Sums of squares for a spin-½ chain with YXY, YZY, XZ and ZX terms

Each site n ∈ ℤ has a spin ½, with Pauli matrices Xₙ, Yₙ, Zₙ, and

H = Σₙ [YₙXₙ₊₁Yₙ₊₂ + YₙZₙ₊₁Yₙ₊₂ + XₙZₙ₊₁ + ZₙXₙ₊₁].

Bound the ground-state energy per site, e, by writing H as a constant plus squares.

Bounds are rounded outwards (lower ones down, upper ones up). Gaps come from the printed numbers.

Term by term, e ≥ −4. Anticommuting terms do better, with a term shared among its translates where that helps: (0.5X₁Z₂ + 0.5X₂Z₃)² = 0.5 and (Y₁X₂Y₃ + Y₁Z₂Y₃ + Z₃X₄)² = 3, so e ≥ −√0.5 − √3 ≥ −2.440.

A square A†A has a nonnegative mean, and a Pauli string's lies in [−1, 1]. Write ≃ for equality once summed over translates.
A = X₃ − Z₃ − 2iX₂Y₃ − 2iZ₂Y₃ − X₁Y₂Y₃ + Z₁Y₂Y₃ − iX₂X₃Y₄ + iX₂Z₃Y₄ + iZ₂X₃Y₄ − iZ₂Z₃Y₄ has A†A = 16 − 4X₁X₂ + 4X₁Z₂ + 4Z₁X₂ − 4Z₁Z₂ + 4X₂X₃ + 4X₂Z₃ + 4Z₂X₃ + 4Z₂Z₃ + 8Y₂X₃Y₄ + 8Y₂Z₃Y₄ ≃ 16 + 8X₁Z₂ + 8Z₁X₂ + 8Y₁X₂Y₃ + 8Y₁Z₂Y₃.
The summand of H is then ≃ 0.125 A†A − 2, so e ≥ −2.

Matrix-product states of bond dimension χ give e ≤ −1.424 (χ = 2), −1.672 (χ = 4), −1.714 (χ = 8) and −1.725 (χ = 16 to 32). The best product state found has −1.061, which puts the correlation energy at about 0.664. Gaps to −1.725 below are fractions of that.

A semidefinite program finds the best squares built from all strings, of limited length, in a window of sites, with leftover terms of H bounded by their size:

most factors | most sites spanned | window | strings | e ≥ | gap | time
1 | 1 | 4 | 13 | −4 | 343% | 0.01 s
1 | 1 | 12 | 37 | −4 | 343% | 0.03 s
2 | 2 | 4 | 40 | −1.986 | 39% | 0.03 s
2 | 2 | 10 | 112 | −1.905 | 27% | 0.4 s
2 | 3 | 6 | 100 | −1.871 | 22% | 0.2 s
3 | 3 | 4 | 112 | −1.957 | 35% | 0.1 s
3 | 3 | 6 | 208 | −1.835 | 17% | 2 s
2 | 3 | 10 | 184 | −1.843 | 18% | 2 s

So −1.835 ≤ e ≤ −1.725. The lower bound comes from the row (3, 3, 6), by a separate certificate that is not printed. The row (2, 3, 6) falls from −1.871 to −1.894 when the squares may not use Yₙ anywhere, −1.890 without XₙXₙ₊₁, −1.890 without ZₙZₙ₊₁, −1.881 without YₙZₙ₊₁, −1.881 without XₙYₙ₊₁, −1.881 without YₙXₙ₊₁, −1.881 without ZₙYₙ₊₁ and −1.877 without YₙYₙ₊₁. Other strings, which it uses no more than these, were not tested.

uncertified mean | best row's optimum | trial state
YₙXₙ₊₁Yₙ₊₂ | −0.502 | −0.472
YₙZₙ₊₁Yₙ₊₂ | −0.502 | −0.472
XₙZₙ₊₁ | −0.415 | −0.391
ZₙXₙ₊₁ | −0.415 | −0.391